Raising a lower bound with T1 and T2 operators, a few at a time: the out-of-plane π electrons of formyl cyanide with its C3–N bond stretched to 1.50 Å

Formyl cyanide (C₂HNO, SMILES O=CC#N, with its heavy atoms numbered from the left), with its C3–N bond stretched from 1.14 to 1.50 Å. Bond lengths in Å: O–C2 1.20. We keep 4 electrons in 4 localized RHF/6-31G* orbitals, and freeze the other 24. Filled in the mean field: 1 = π(O–C2), 2 = π(C3–N). Empty: 3 = π*(O–C2), 4 = π*(C3–N).

Let a_p and b_p remove an up and a down electron from orbital p, and E_pq = a_p†a_q + b_p†b_q. Then H = Σ h_pq E_pq + ½ Σ (pq|rs) (E_pq E_rs − δ_qr E_ps) is defined by these rounded integrals, with h_pq = h_qp and (pq|rs) = (qp|rs) = (rs|pq). Any others are set to zero. That can drop small repulsion integrals, apart from their mean field, which we add to h. With that and the rounding, this H is only a model of the active space. Energies are in millihartree.
h11 = −1586, h22 = −1322, h33 = −1191, h44 = −1047, h12 = −74, h13 = −28, h14 = 26, h23 = 36, h24 = −109, h34 = 65
(11|11) = 582, (11|22) = 221, (11|33) = 517, (11|44) = 200, (22|22) = 442, (22|33) = 266, (22|44) = 453, (33|33) = 545, (33|44) = 231, (44|44) = 540
(12|12) = 10, (13|13) = 149, (14|14) = 14, (23|23) = 27, (24|24) = 148, (34|34) = 12
(11|12) = 19, (11|13) = 94, (11|14) = −53, (11|23) = −50, (11|24) = 43, (11|34) = −26, (22|12) = −11, (22|13) = −39, (22|14) = 24, (22|23) = 44, (22|24) = 19, (22|34) = 30, (33|12) = 32, (33|13) = −3, (33|14) = −37, (33|23) = −55, (33|24) = 63, (33|34) = −10, (44|12) = −26, (44|13) = −27, (44|14) = 40, (44|23) = 49, (44|24) = −71, (44|34) = 20
(12|13) = −20, (12|14) = −4, (12|23) = −12, (12|24) = 21, (13|14) = −24, (13|23) = 8, (13|24) = −10, (13|34) = −21, (14|23) = 8, (14|24) = −22, (14|34) = 4, (23|24) = 4, (23|34) = 11, (24|34) = 24

E₀ is the lowest energy of this finite-basis H for 4 electrons with total spin 0. ⟨H⟩ is linear in the moments γ_pq = ⟨E_pq⟩ and Γ(pq|rs) = ⟨E_pq E_rs⟩ − δ_qr γ_ps, the spin-free one- and two-electron reduced density matrices (RDMs). As H is real, we can take the state to be real, with γ_pq = γ_qp and Γ(pq|rs) = Γ(rs|pq) = Γ(qp|sr). Minimizing ⟨H⟩ over all values of the moments that meet a chosen set of necessary conditions is a semidefinite program, and gives a lower bound (the variational 2-RDM method, or bootstrap).

Our operators are the excitations E_pq, the triplet excitations M_pq = √6 b_p†a_q, the singlet pairs S_pq = b_q a_p + b_p a_q, the triplet pairs T_pq = √6 a_q a_p, the hole pairs S† and T†, and c_p = √2 a_p and c†. The square roots only clear fractions. Averaging a state over all directions of its spin leaves γ and Γ unchanged, so we always do so, for trial states too. Then γ and Γ determine the averages of our operators' products, through ⟨a_p†a_q⟩ = γ_pq/2, ⟨a_p†b_r†b_s a_q⟩ = [2Γ(pq|rs) + Γ(ps|rq)]/6 and ⟨a_p†a_r†a_s a_q⟩ = [Γ(pq|rs) − Γ(ps|rq)]/6, and the same with a and b exchanged.

The N-representability conditions that we impose are:
- Sum rules, two for the number of electrons and one for the total spin: Σ γ_pp = 4, Σ_r Γ(pq|rr) = 3γ_pq and Σ_r Γ(pr|rq) = 0.
- The square O†O has ⟨O†O⟩ ≥ 0 for every real combination O of the operators in a chosen basis, so that their moment matrix ⟨A†B⟩ is positive semidefinite. It has a block for each type of operator, and the constant 1 counts as type E. Complete blocks give the P (S, T), Q (S†, T†) and G (E, M) conditions.

For a cubic operator O, the three-body terms cancel in the anticommutator {O†, O} = O†O + OO†, which we take as its square. So ⟨{O†, O}⟩ ≥ 0 is one more condition on the same moments (Erdahl). Cubic operators in the basis get blocks of their own, with entries ⟨{A†, B}⟩. The blocks Ec and Ma hold the products E_pq c_r (spin 1/2) and M_pq a_r (spin 3/2), and if complete they give the T2 condition. Sc and Ta hold S_pq c_r (spin 1/2) and T_pq a_r (spin 3/2), and give T1. Not all are independent, as S_pq c_r + S_qr c_p + S_rp c_q = 0. As in the T2′ condition, block Ec can also take linear operators L′ and L″, through ⟨(O + L′)†(O + L′) + (O + L″)(O + L″)†⟩ ≥ 0.

This H is small enough to diagonalize, so we do that first. To make a trial state, we take the main kets of the exact lowest state, and optimize and round their amplitudes. This trial state, which we don't normalize, gives an upper bound. In its kets, pq creates the singlet pair a_p†b_q† + a_q†b_p†, and pp creates a_p†b_p†.
ψ = 500|11 22⟩ − 143|11 44⟩ − 90|22 33⟩ − 34|12 44⟩ − 33|11 24⟩ + 28|22 34⟩ + 26|33 44⟩ − 20|14 23⟩ − 19|13 22⟩ + 16|14 22⟩ − 12|22 44⟩ + 10|11 23⟩ + 8|11 34⟩ + 7|24 33⟩ − 6|11 33⟩ + 6|13 44⟩ − 6|23 44⟩ − 5|13 24⟩ + 3|12 33⟩ + 2|14 33⟩
Its energy is U ≈ −4004.942, and its correlation energy, counted from its first ket, is 77. The orbitals hold 1.91, 1.83, 0.08 and 0.18 electrons. By the gap we mean U minus the lower bound, and by a gain or loss a rise or fall of the lower bound. We also use E₀ to judge our progress and decide when to stop.

We start with every linear and quadratic operator in the basis. The bound is then −4006.806.

At each step we look for single operators or small groups that would rule out the current minimizer, and shortlist them, mainly by cheap estimates that use ψ. We try each candidate by solving again, and keep the one that raises the bound most per operator. Those that we show or work through are picked afterwards: the winner, and a sample that favours large gains and violations. Choices are made before rounding, and ties or very near ties are broken arbitrarily. Gains, losses and computed bounds follow from the rounded gaps, so a very small gain or loss shows as zero. Moments, matrix entries, weights and other diagnostics are each rounded from unrounded values, so they can disagree in the last digits, or show as zero when small. Numbers are computed in floating point unless they are called proved. Proved bounds are rounded outwards, and the windows between them come from the printed numbers, as do percentages. By the minimizer we mean the optimal moments, taken near their analytic centre if they aren't unique.

The dual solution is a certificate: it writes ⟨H⟩ as the bound plus nonnegative terms, such as weighted squares. A term's slack is its value in ψ, so the slacks add up to the gap and show where the bound, or ψ, falls short. In a tight certificate, an operator's square can therefore have a large weight only if the operator nearly annihilates ψ. A certificate's split into squares isn't unique, so squares that we quote in different places can come from different splits. If a square averages to −v at the minimizer, forcing it up to zero should raise the bound by about kv²/2, where k is its stiffness. A new operator often gains more than that, since it allows other squares too. One extra solve gives the stiffness of every square: 1/k = gᵀ(∇²Φ)⁻¹g, where g is the gradient of that average with respect to the independent moments, and Φ = −μ Σ log det is the interior-point solver's barrier, summed over the blocks and scalar inequalities, at the central path's point with μ = gap/200.

Step 1. The gap is 1.864. We try 22 candidates, and show 8.
Slack in each block or other part of the certificate, leaving out any that rounds to zero: E 0.60, M 0.48, S 0.43, S† 0.27, T 0.04, T† 0.04.
Terms with most slack, taking at most one from each block: the square of M13 − 0.46 M22 − 0.42 M44 + 0.35 M24 + … with weight 48 has 0.32; the square of E44 + 0.95 E22 − 0.34 E13 − 1.93 + … with weight 207 has 0.32.
add | lowest eigenvector of the enlarged matrix | eigenvalue −v | eigenvector's square in ψ | k | kv²/2 | gain
M11a3, M21a2, M21a4 | 0.8 M21a2 + 0.6 M11a3 − 0.3 M21a4 | −0.011 | 0.0092 | 3200 | 0.19 | 0.190
M12a3, M22a4 | M22a4 − 0.2 M12a3 | −0.0014 | 0.024 | 2100 | 0.002 | 0.002
M21a2, M31a3, M42a3 | 0.9 M31a3 − 0.4 M21a2 − 0.3 M42a3 | −0.020 | 0.024 | 1000 | 0.20 | 0.183
M23a4, M31a3, M42a3 | 0.9 M31a3 − 0.4 M42a3 − 0.07 M23a4 | −0.020 | 0.015 | 1600 | 0.32 | 0.278
M31a3, M42a3 | M31a3 − 0.2 M42a3 | −0.012 | 0.017 | 2100 | 0.15 | 0.146
S11c3, S22c3, S44c3 | 0.9 S11c3 − 0.4 S22c3 − 0.1 S44c3 | −0.012 | 0.043 | 500 | 0.036 | 0.033
S11c4, S23c1 | S23c1 − 0.2 S11c4 | −0.012 | 0.019 | 2000 | 0.14 | 0.118
S14c2, S22c3, S23c4 | 0.7 S14c2 + 0.7 S23c4 − 0.2 S22c3 | −0.018 | 0.0061 | 3700 | 0.60 | 0.579
We keep S14c2, S22c3 and S23c4.

Step 2. The gap is 1.285. We try 25 candidates, and show 9.
Terms with most slack: the square of S14c2 + 0.95 S23c4 − 0.28 S22c3 with weight 30 has 0.24; the square of S33 − 0.33 S13 + 0.18 S11 − 0.16 S23 + … with weight 49 has 0.17; the square of E44 + 0.95 E22 + 0.36 E23 − 1.93 + … with weight 163 has 0.16.
(a) The minimizer has Γ(12|43) = −0.070 (−0.058 in ψ; coefficient 0 in ⟨H⟩) and Γ(22|33) = 0.129 (0.134 in ψ). For A = S23c4, B = S44c2, C = S44c1 and D = S22c3,
⟨{A†, A}⟩ = 4 − 2γ22 − 2γ33 − 2γ44 + 2Γ(22|33) + Γ(22|44) + 2Γ(23|32) + Γ(33|44) = 0.0336
⟨{A†, B}⟩ = 2γ34 − 2Γ(22|34) − 2Γ(23|42) − 2Γ(34|44) = 0.0273, ⟨{B†, B}⟩ = 8 − 4γ22 − 8γ44 + 4Γ(22|44) + 4Γ(44|44) = 0.044
⟨{A†, C}⟩ = −2Γ(12|43) − 2Γ(13|42) = 0.1445, ⟨{B†, C}⟩ = −4γ12 + 4Γ(12|44) = 0.151, ⟨{C†, C}⟩ = 8 − 4γ11 − 8γ44 + 4Γ(11|44) + 4Γ(44|44) = 0.812
⟨{A†, D}⟩ = 2γ24 − 2Γ(22|24) + 2Γ(23|34) = 0.084, ⟨{B†, D}⟩ = −4Γ(24|34) = 0.059, ⟨{C†, D}⟩ = 0, ⟨{D†, D}⟩ = 8 − 8γ22 − 4γ33 + 4Γ(22|22) + 4Γ(22|33) = 0.80
So O = A + 0.4B − 0.25C − 0.13D has ⟨{O†, O}⟩ = −0.0037, against 0.012 in ψ.
Adding S44c1 and S44c2 would give the enlarged matrix the lowest eigenvalue −0.0089, whose eigenvector's square has stiffness 3200, which suggests a gain of 0.13. They gain 0.218, and separately they gain 0.057 and 0.080.
(b) The minimizer has γ14 = 0.057 (0.042 in ψ; coefficient 52 in ⟨H⟩, counting every term with this moment). For A = S14c2, B = S44c2 and C = S22c3,
⟨{A†, A}⟩ = 4 − 2γ11 − 2γ22 − 2γ44 + Γ(11|22) + 2Γ(11|44) + 2Γ(14|41) + Γ(22|44) = 0.0487
⟨{A†, B}⟩ = −4γ14 + 2Γ(14|22) + 4Γ(14|44) = −0.0219, ⟨{B†, B}⟩ = 8 − 4γ22 − 8γ44 + 4Γ(22|44) + 4Γ(44|44) = 0.0441
⟨{A†, C}⟩ = −2Γ(12|43) − 2Γ(13|42) = 0.145, ⟨{B†, C}⟩ = −4Γ(24|34) = 0.059, ⟨{C†, C}⟩ = 8 − 8γ22 − 4γ33 + 4Γ(22|22) + 4Γ(22|33) = 0.798
So O = A + 0.8B − 0.24C has ⟨{O†, O}⟩ = −0.0044, against 0.0091 in ψ.
Adding S44c2 would give eigenvalue −0.0046 and stiffness 3500, so we expect 0.037. It gains 0.080.
Gains from other candidates: S11c4 → 0.041; S12c3 → 0.127; S13c2 → 0.135; S13c4 → 0.024; S14c3 → 0.093; S33c1 → 0.025; S34c1 → 0.167.
We keep S34c1, which takes three electrons from π(O–C2), π*(O–C2) and π*(C3–N). Since S34c1 takes an electron from the nearly empty π*(O–C2), and its adjoint puts an electron into the nearly full π(O–C2), both nearly annihilate ψ, and its square averages to only 0.037 there. The new certificate has S34c1 in the square of S14c2 + 0.95 S23c4 − 0.3 S34c1 − 0.28 S22c3, with weight 31, and its cross terms with S34c1 supply −18 of the coefficient −44 of Γ(14|42) in ⟨H⟩.

Step 3. The gap is 1.118. We try 26 candidates.
Slack by part: E 0.28, M 0.20, S 0.30, S† 0.22, T 0.02, T† 0.02, Sc 0.08.
As a check, we then solve for each operator not yet in block Sc, with these gains: S11c2 → 0.001; S11c3 → 0.013; S11c4 → 0.056; S12c3 → 0.111; S12c4 → 0.009; S13c2 → 0.073; S13c4 → 0.001; S14c3 → 0.001; S22c1 → 0.000; S22c4 → 0.003; S23c1 → 0.015; S24c1 → 0.009; S24c3 → 0.007; S33c1 → 0.011; S33c2 → 0.002; S33c4 → 0.001; S34c2 → 0.007; S44c1 → 0.008; S44c2 → 0.018; S44c3 → 0.015.
The best of these is also the best of our candidates. We keep S12c3, which takes three electrons from π(O–C2), π(C3–N) and π*(O–C2). Since S12c3 takes an electron from the nearly empty π*(O–C2), and its adjoint puts an electron into the nearly full π(O–C2), both nearly annihilate ψ, and its square averages to only 0.045 there. The new certificate has S12c3 in the square of S14c2 + 0.94 S23c4 − 0.3 S22c3 − 0.24 S12c3 + …, with weight 31, and its cross terms with S12c3 supply 14 of the coefficient 48 of Γ(14|22) in ⟨H⟩.

Step 4. The gap is 1.007. We try 23 candidates, and show 7.
The minimizer has γ14 = 0.046 (0.042 in ψ; coefficient 52 in ⟨H⟩) and Γ(14|44) = −0.0094 (−0.0076 in ψ; coefficient 80 in ⟨H⟩). For A = S14c2, B = S44c2, C = S12c3 and D = S22c3,
⟨{A†, A}⟩ = 4 − 2γ11 − 2γ22 − 2γ44 + Γ(11|22) + 2Γ(11|44) + 2Γ(14|41) + Γ(22|44) = 0.0443
⟨{A†, B}⟩ = −4γ14 + 2Γ(14|22) + 4Γ(14|44) = −0.0179, ⟨{B†, B}⟩ = 8 − 4γ22 − 8γ44 + 4Γ(22|44) + 4Γ(44|44) = 0.0416
⟨{A†, C}⟩ = γ34 − Γ(11|34) − Γ(13|41) + Γ(23|42) = −0.0093, ⟨{B†, C}⟩ = −2Γ(14|34) = −0.0092, ⟨{C†, C}⟩ = 4 − 2γ11 − 2γ22 − 2γ33 + 2Γ(11|22) + Γ(11|33) + 2Γ(12|21) + Γ(22|33) = 0.045
⟨{A†, D}⟩ = −2Γ(12|43) − 2Γ(13|42) = 0.1285, ⟨{B†, D}⟩ = −4Γ(24|34) = 0.073, ⟨{C†, D}⟩ = −4γ12 + 4Γ(12|22) + 2Γ(12|33) = −0.132, ⟨{D†, D}⟩ = 8 − 8γ22 − 4γ33 + 4Γ(22|22) + 4Γ(22|33) = 0.819
So O = A + 0.8B − 0.5C − 0.3D has ⟨{O†, O}⟩ = −0.0078, against 0.0033 in ψ.
Adding S44c2 would give eigenvalue −0.0055 and stiffness 3100, so we expect 0.047. It gains 0.048.
Other candidates:
add | eigenvector | −v | in ψ | k | kv²/2 | gain
S13c2 | 0.7 S14c2 + 0.6 S23c4 + 0.3 S13c2 − 0.2 S22c3 + … | −0.00049 | 0.0027 | 18000 | 0.002 | 0.007
S13c4 | 0.6 S23c4 + 0.6 S14c2 + 0.4 S13c4 − 0.3 S12c3 + … | −0.0016 | 0.00075 | 14000 | 0.018 | 0.042
S22c1 | 0.8 S14c2 + 0.5 S23c4 − 0.3 S12c3 − 0.014 S22c1 + … | −0.00039 | 0.0014 | 40000 | 0.003 | 0.009
S22c4 | 0.6 S12c3 + 0.6 S22c4 − 0.4 S14c2 + 0.2 S22c3 + … | −0.0091 | 0.0026 | 3800 | 0.16 | 0.135
S23c1 | 0.7 S14c2 + 0.5 S23c4 − 0.4 S12c3 − 0.2 S23c1 + … | −0.00043 | 0.0022 | 29000 | 0.003 | 0.007
S33c4 | 0.7 S14c2 + 0.6 S23c4 − 0.3 S12c3 + 0.011 S33c4 + … | −0.00060 | 0.0017 | 66000 | 0.012 | 0.022
We keep S22c4, which takes three electrons from π(C3–N) and π*(C3–N). The new certificate has S22c4 in the square of S14c2 + 0.75 S23c4 − 0.66 S12c3 − 0.46 S22c4 + …, with weight 16, and its cross terms with S22c4 supply 43 of the coefficient 72 of γ23 in ⟨H⟩.

Step 5. The gap is 0.872. We try 24 candidates, and show 9.
Terms with most slack: the square of E44 + 0.98 E22 + 0.53 E23 − 1.96 + … with weight 135 has 0.17; the square of S33 − 0.23 S23 − 0.19 S44 + 0.19 S11 + … with weight 53 has 0.13.
The minimizer has Γ(12|32) = −0.0032 (−0.0026 in ψ; coefficient −24 in ⟨H⟩) and Γ(22|34) = −0.0521 (−0.0512 in ψ; coefficient 60 in ⟨H⟩). For A = S22c4, B = S13c4, C = S22c3 and D = S44c3,
⟨{A†, A}⟩ = 8 − 8γ22 − 4γ44 + 4Γ(22|22) + 4Γ(22|44) = 0.03806
⟨{A†, B}⟩ = 4Γ(12|32) = −0.01266, ⟨{B†, B}⟩ = 4 − 2γ11 − 2γ33 − 2γ44 + 2Γ(11|33) + Γ(11|44) + 2Γ(13|31) + Γ(33|44) = 0.0175
⟨{A†, C}⟩ = −4γ34 + 4Γ(22|34) = −0.0613, ⟨{B†, C}⟩ = −2Γ(12|42) = −0.0289, ⟨{C†, C}⟩ = 8 − 8γ22 − 4γ33 + 4Γ(22|22) + 4Γ(22|33) = 0.8113
⟨{A†, D}⟩ = −4Γ(23|24) = −0.0743, ⟨{B†, D}⟩ = 2γ14 − 2Γ(13|34) − 2Γ(14|33) − 2Γ(14|44) = 0.1180, ⟨{C†, D}⟩ = 4Γ(24|24) = −2.0484, ⟨{D†, D}⟩ = 8 − 4γ33 − 8γ44 + 4Γ(33|44) + 4Γ(44|44) = 6.976
So O = A + 0.6B + 0.38C + 0.11D has ⟨{O†, O}⟩ = −0.0011, against 0.0036 in ψ.
Adding S13c4 and S44c3 would give eigenvalue −0.0049 and stiffness 6600, so we expect 0.079. They gain 0.151, and separately they gain 0.028 and 0.036.
Other candidates:
add | eigenvector | −v | in ψ | k | kv²/2 | gain
S11c2, S33c4, S44c3 | 0.8 S22c4 + 0.3 S22c3 + 0.3 S23c4 − 0.2 S12c3 + … | −0.011 | 0.0032 | 2000 | 0.12 | 0.198
S11c3 | 0.6 S14c2 + 0.5 S23c4 − 0.4 S12c3 + 0.3 S11c3 + … | −0.0015 | 0.0051 | 6600 | 0.007 | 0.031
S11c4 | 0.7 S12c3 + 0.5 S23c4 + 0.4 S14c2 + 0.07 S11c4 + … | −0.00087 | 0.00052 | 6900 | 0.003 | 0.007
S13c4 | 0.7 S23c4 + 0.5 S14c2 + 0.4 S13c4 − 0.2 S22c3 + … | −0.0014 | 0.0011 | 16000 | 0.016 | 0.028
S22c1 | 0.7 S12c3 + 0.5 S22c4 + 0.3 S23c4 + 0.015 S22c1 + … | −0.00068 | 0.0026 | 8000 | 0.002 | 0.005
S24c1 | 0.7 S12c3 + 0.5 S23c4 + 0.4 S22c4 − 0.3 S24c1 + … | −0.0017 | 0.00092 | 7400 | 0.011 | 0.011
S33c4, S44c3 | 0.9 S22c4 + 0.4 S22c3 + 0.2 S23c4 + 0.1 S44c3 + … | −0.0085 | 0.0047 | 2000 | 0.072 | 0.126
S44c1 | 0.7 S12c3 + 0.6 S23c4 + 0.3 S22c4 − 0.1 S44c1 + … | −0.0039 | 0.0017 | 4500 | 0.034 | 0.029
We keep S13c4 and S44c3. To see why S22c3 and S44c3 go together, note that (S22c3)†|11 44⟩ = (S44c3)†|11 22⟩. These kets have amplitudes −143 and 500 in ψ, so they cancel in the adjoint of S22c3 + 0.29 S44c3. Its square averages to 0.22 in ψ, against 0.83 for S22c3 alone. The new certificate has S44c3 in the square of S22c4 + 0.56 S13c4 + 0.39 S22c3 + 0.1 S44c3 + …, with weight 20.

Step 6. The gap is 0.721. We try 22 candidates, and show 10.
The minimizer has γ14 = 0.0447 (0.0418 in ψ; coefficient 52 in ⟨H⟩) and Γ(14|44) = −0.0091 (−0.0076 in ψ; coefficient 80 in ⟨H⟩). For A = S44c2, B = S14c2, C = S24c1 and D = S22c3,
⟨{A†, A}⟩ = 8 − 4γ22 − 8γ44 + 4Γ(22|44) + 4Γ(44|44) = 0.0393
⟨{A†, B}⟩ = −4γ14 + 2Γ(14|22) + 4Γ(14|44) = −0.0178, ⟨{B†, B}⟩ = 4 − 2γ11 − 2γ22 − 2γ44 + Γ(11|22) + 2Γ(11|44) + 2Γ(14|41) + Γ(22|44) = 0.0458
⟨{A†, C}⟩ = 2γ14 + 2Γ(12|24) − 2Γ(14|44) = 0.0349, ⟨{B†, C}⟩ = −2 + γ11 + γ22 + γ44 − Γ(11|44) + Γ(12|21) − Γ(14|41) − Γ(22|44) − Γ(24|42) = −0.0170, ⟨{C†, C}⟩ = 4 − 2γ11 − 2γ22 − 2γ44 + Γ(11|22) + Γ(11|44) + 2Γ(22|44) + 2Γ(24|42) = 0.0406
⟨{A†, D}⟩ = −4Γ(24|34) = 0.0624, ⟨{B†, D}⟩ = −2Γ(12|43) − 2Γ(13|42) = 0.126, ⟨{C†, D}⟩ = 2Γ(13|42) = 0.001, ⟨{D†, D}⟩ = 8 − 8γ22 − 4γ33 + 4Γ(22|22) + 4Γ(22|33) = 0.814
So O = A + 0.6B − 0.6C − 0.2D has ⟨{O†, O}⟩ = −0.0030, against 0.0041 in ψ.
Adding S24c1 and S44c2 would give eigenvalue −0.0065 and stiffness 2000, so we expect 0.042. They gain 0.067, and separately they gain 0.026 and 0.022.
Other candidates:
add | eigenvector | −v | in ψ | k | kv²/2 | gain
S11c3 | 0.6 S11c3 − 0.5 S22c4 − 0.4 S22c3 + 0.4 S14c2 + … | −0.0052 | 0.0074 | 2000 | 0.027 | 0.066
S11c3, S24c1 | 0.5 S22c4 − 0.5 S11c3 − 0.3 S23c4 + 0.3 S24c1 + … | −0.0079 | 0.0038 | 2300 | 0.072 | 0.119
S11c3, S24c1, S44c2 | 0.5 S11c3 + 0.4 S44c2 − 0.4 S24c1 − 0.4 S22c4 + … | −0.011 | 0.0035 | 1700 | 0.10 | 0.161
S11c4 | 0.6 S12c3 − 0.5 S22c4 + 0.4 S14c2 + 0.2 S11c4 + … | −0.0068 | 0.0028 | 2900 | 0.067 | 0.070
S13c2 | 0.5 S23c4 − 0.5 S13c2 + 0.5 S12c3 − 0.4 S34c1 + … | −0.0017 | 0.0022 | 4000 | 0.006 | 0.009
S22c1 | 0.8 S23c4 + 0.4 S14c2 + 0.3 S22c4 + 0.013 S22c1 + … | −0.00031 | 0.0013 | 39000 | 0.002 | 0.006
S22c1, S33c2, S44c2 | 0.9 S44c2 + 0.2 S14c2 − 0.2 S34c1 − 0.2 S22c3 + … | −0.012 | 0.0028 | 2600 | 0.19 | 0.249
S24c1 | 0.6 S12c3 − 0.4 S24c1 + 0.4 S23c4 − 0.4 S22c4 + … | −0.0037 | 0.0010 | 4400 | 0.030 | 0.026
S33c1 | 0.6 S22c4 + 0.5 S13c4 − 0.4 S14c2 − 0.2 S33c1 + … | −0.00042 | 0.0013 | 28000 | 0.002 | 0.006
We keep S22c1, S33c2 and S44c2. Note that S44c2|12 44⟩ = S22c1|11 22⟩. These kets have amplitudes −34 and 500 in ψ, so they cancel in S44c2 + 0.068 S22c1. Its square averages to 0.010 in ψ, against 0.041 for S44c2 alone. The new certificate has S22c1 in the square of S44c2 − 0.69 S13c4 − 0.48 S34c1 + 0.06 S22c1 + …, with weight 27, and its cross terms with S22c1 supply −13 of the coefficient −44 of Γ(14|24) in ⟨H⟩.

Step 7. The gap is 0.472. We try 21 candidates, and show 7.
Slack by part: E 0.186, M 0.084, S 0.043, S† 0.061, Sc 0.098.
Terms with most slack: the square of E22 + 0.99 E44 − 0.88 E13 − 1.9 + … with weight 65 has 0.11; the square of S44c2 + 0.71 S14c2 − 0.64 S34c1 + 0.45 S23c4 + … with weight 20 has 0.06.
add | eigenvector | −v | in ψ | k | kv²/2 | gain
S11c2, S34c2 | 0.7 S34c2 + 0.4 S34c1 + 0.3 S14c2 − 0.3 S22c4 + … | −0.0057 | 0.00045 | 7600 | 0.12 | 0.206
S11c3 | 0.6 S44c2 − 0.4 S13c4 + 0.4 S14c2 − 0.3 S11c3 + … | −0.00072 | 0.00044 | 26000 | 0.007 | 0.015
S12c4, S33c4 | 0.6 S12c3 − 0.4 S22c4 + 0.4 S12c4 + 0.3 S13c4 + … | −0.0055 | 0.00085 | 6200 | 0.094 | 0.169
S12c4, S33c4, S44c1 | 0.5 S22c4 − 0.5 S12c4 − 0.4 S12c3 − 0.4 S13c4 + … | −0.0078 | 0.00025 | 4900 | 0.15 | 0.334
S13c2 | 0.6 S13c2 − 0.4 S12c3 + 0.4 S14c2 + 0.3 S44c2 + … | −0.0029 | 0.0013 | 9000 | 0.038 | 0.067
S33c4 | 0.5 S14c2 − 0.4 S12c3 − 0.4 S13c4 + 0.04 S33c4 + … | −0.0031 | 0.00065 | 14000 | 0.067 | 0.095
S44c1 | 0.5 S34c1 + 0.5 S12c3 − 0.4 S14c2 − 0.2 S44c1 + … | −0.0029 | 0.00044 | 11000 | 0.046 | 0.082
We keep S12c4, S33c4 and S44c1. Note that (S13c4)†|13 22⟩ = −(S33c4)†|11 22⟩. These kets have amplitudes −19 and 500 in ψ, so they cancel in the adjoint of S13c4 − 0.038 S33c4. Its square averages to 0.010 in ψ, against 0.020 for S13c4 alone.

Step 8. The gap is 0.138. We try 12 candidates, and show 6.
Slack by part: E 0.056, M 0.026, S 0.017, S† 0.022, Sc 0.017.
Terms with most slack: the square of E13 − 0.95 E24 − 0.3 E22 + 0.34 + … with weight 65 has 0.030; the square of M13 + 0.57 M24 + 0.54 M23 − 0.2 M31 + … with weight 15 has 0.026; the square of S44 + 0.6 S34 + 0.27 S22 + 0.22 S23 + … with weight 54 has 0.013.
add | eigenvector | −v | in ψ | k | kv²/2 | gain
M11a4, M13a4, M41a4 | 0.7 M41a4 − 0.7 M11a4 + 0.06 M13a4 | −0.0011 | 0.0020 | 8600 | 0.005 | 0.005
S11c2 | 0.6 S23c4 − 0.5 S14c2 + 0.4 S44c2 + 0.04 S11c2 + … | −0.0011 | 0.00007 | 34000 | 0.021 | 0.055
S11c3 | 0.8 S11c3 − 0.5 S13c4 − 0.3 S12c3 + 0.1 S44c2 + … | −0.0034 | 0.00003 | 9500 | 0.055 | 0.037
S11c4 | 0.8 S12c4 + 0.5 S44c2 + 0.3 S34c1 − 0.2 S11c4 + … | −0.0018 | 0.00007 | 13000 | 0.021 | 0.034
S24c3 | 0.6 S24c3 − 0.5 S44c2 − 0.4 S23c4 − 0.2 S12c3 + … | −0.0020 | 0.00010 | 15000 | 0.030 | 0.032
S33c1 | 0.6 S33c1 − 0.5 S13c4 + 0.3 S14c2 − 0.3 S23c4 + … | −0.0013 | 0.00007 | 12000 | 0.010 | 0.036
We keep S11c2, which takes three electrons from π(O–C2) and π(C3–N).

With 15 operators added, the bound is −4005.025 and the gap is 0.083. We stop here, because little is left to gain in this way.

To judge what completing one block would gain, we can add up kv²/2 over the negative eigenvectors that it would have at the last minimizer:
block | lowest eigenvalue | Σ kv²/2 | gain
Ec | −0.0026 | 0.087 | 0.076
Ma | −0.0018 | 0.035 | 0.062
Sc | −0.0020 | 0.035 | 0.062
Ta | 0 | 0 | 0.000
Completing every cubic block would leave a gap of 0.007.

To see which of the first 7 choices still matter, we take each out of the final basis in turn:
operators | gain when added | loss if removed now
S14c2, S22c3, S23c4 | 0.579 | 0.602
S34c1 | 0.167 | 0.015
S12c3 | 0.111 | 0.106
S22c4 | 0.135 | 0.243
S13c4, S44c3 | 0.151 | 0.365
S22c1, S33c2, S44c2 | 0.249 | 0.356
S12c4, S33c4, S44c1 | 0.334 | 0.346

Call an orbital full if it holds over 1.5 electrons in ψ, empty if under 0.5, and otherwise half-full. This is what the bound loses when a whole class of operators is taken out of the basis, leaving aside the constant and any linear operators:
block | takes electrons from | puts them into | operators | loss
Sc | full, full, full | – | 2 | 0.125
Sc | empty, full, full | – | 5 | 0.574
Sc | empty, empty, full | – | 6 | 1.031
Sc | empty, empty, empty | – | 2 | 0.337

A cheaper search takes the candidate with the highest score per operator at each step, without trying the others. Let −v be the lowest eigenvalue that the candidate's block would have at the minimizer, and s the average in ψ of that eigenvector's square. To offset the factors √6, we divide the violations in blocks Ma and Ta by 1.5 before comparing them. From the same start, each score picks up to 14 operators, and stops sooner if it finds no candidate that fits. These are its picks, and the gap after each:
By the violation v: S22c3, S23c4 and S44c1 → 1.523; S12c4 → 1.295; S44c2 → 1.164; S14c2 → 1.052; S34c1 → 0.884; S22c1 and S33c2 → 0.700; S14c3 → 0.573; S13c2 → 0.515; S11c2 → 0.464; S33c1 → 0.370; S23c1 → 0.213.
By the relative violation v/(v + s): S14c2, S22c3 and S23c4 → 1.285; S34c1 → 1.118; S13c2 → 1.045; S12c3 and S22c4 → 0.860; S44c3 → 0.821; S13c4 → 0.712; S24c3 → 0.665; S11c2 → 0.572; S44c1 → 0.450; S44c2 → 0.372; S12c4 → 0.344.
By their product v²/(v + s): S14c2, S22c3 and S23c4 → 1.285; S12c3 and S22c4 → 1.026; S44c1 → 0.966; S11c4, S23c1 and S44c3 → 0.792; S11c3 → 0.562; S34c1 → 0.448; S24c1 → 0.350; S44c2 → 0.285; S33c4 → 0.130.
By the estimate kv²/2, capped at gap × v/(v + s): S14c2, S22c3 and S23c4 → 1.285; S12c3 and S22c4 → 1.026; S34c1 → 0.872; S44c3 → 0.836; S13c4 → 0.721; S11c4 → 0.651; S23c1 and S33c4 → 0.472; S44c2 → 0.365; S24c3 → 0.256; S11c2 → 0.152.
The search above left 0.138 after 14 operators.

The sum-of-squares certificate for the conditions that we chose, rounded to rational numbers and verified in exact arithmetic, proves E₀ ≥ −4005.025. These are some of its main squares:
weight | operator | slack
119 | S11† + 0.33 S13† + 0.2 S12† + 0.17 S33† + … | 0.004
57 | S44 + 0.62 S34 + 0.28 S22 + 0.22 S23 + … | 0.006
101 | S14c2 + 0.46 S12c4 − 0.13 S22c3 + 0.12 S44c1 + … | 0.004
62 | S44c2 + 0.53 S22c4 − 0.39 S13c4 − 0.25 S12c4 + … | 0.001
50 | S12c3 + 0.36 S12c4 + 0.17 S22c4 + 0.13 S23c4 + … | 0.002
28 | S13c4 + 0.87 S22c4 + 0.85 S23c4 + 0.23 S22c3 + … | 0.002
Note that S44|11 44⟩ = S22|11 22⟩. These kets have amplitudes −143 and 500 in ψ, so they cancel in S44 + 0.29 S22. Its square averages to 0.038 in ψ, against 0.33 for S44 alone.

With the trial state, we have proved −4005.025 ≤ E₀ ≤ −4004.942, a window of 0.083, or 0.11% of ψ's correlation energy. Our earlier diagonalization gave E₀ ≈ −4004.949, so the lower bound is off by 0.076 and the upper by 0.007.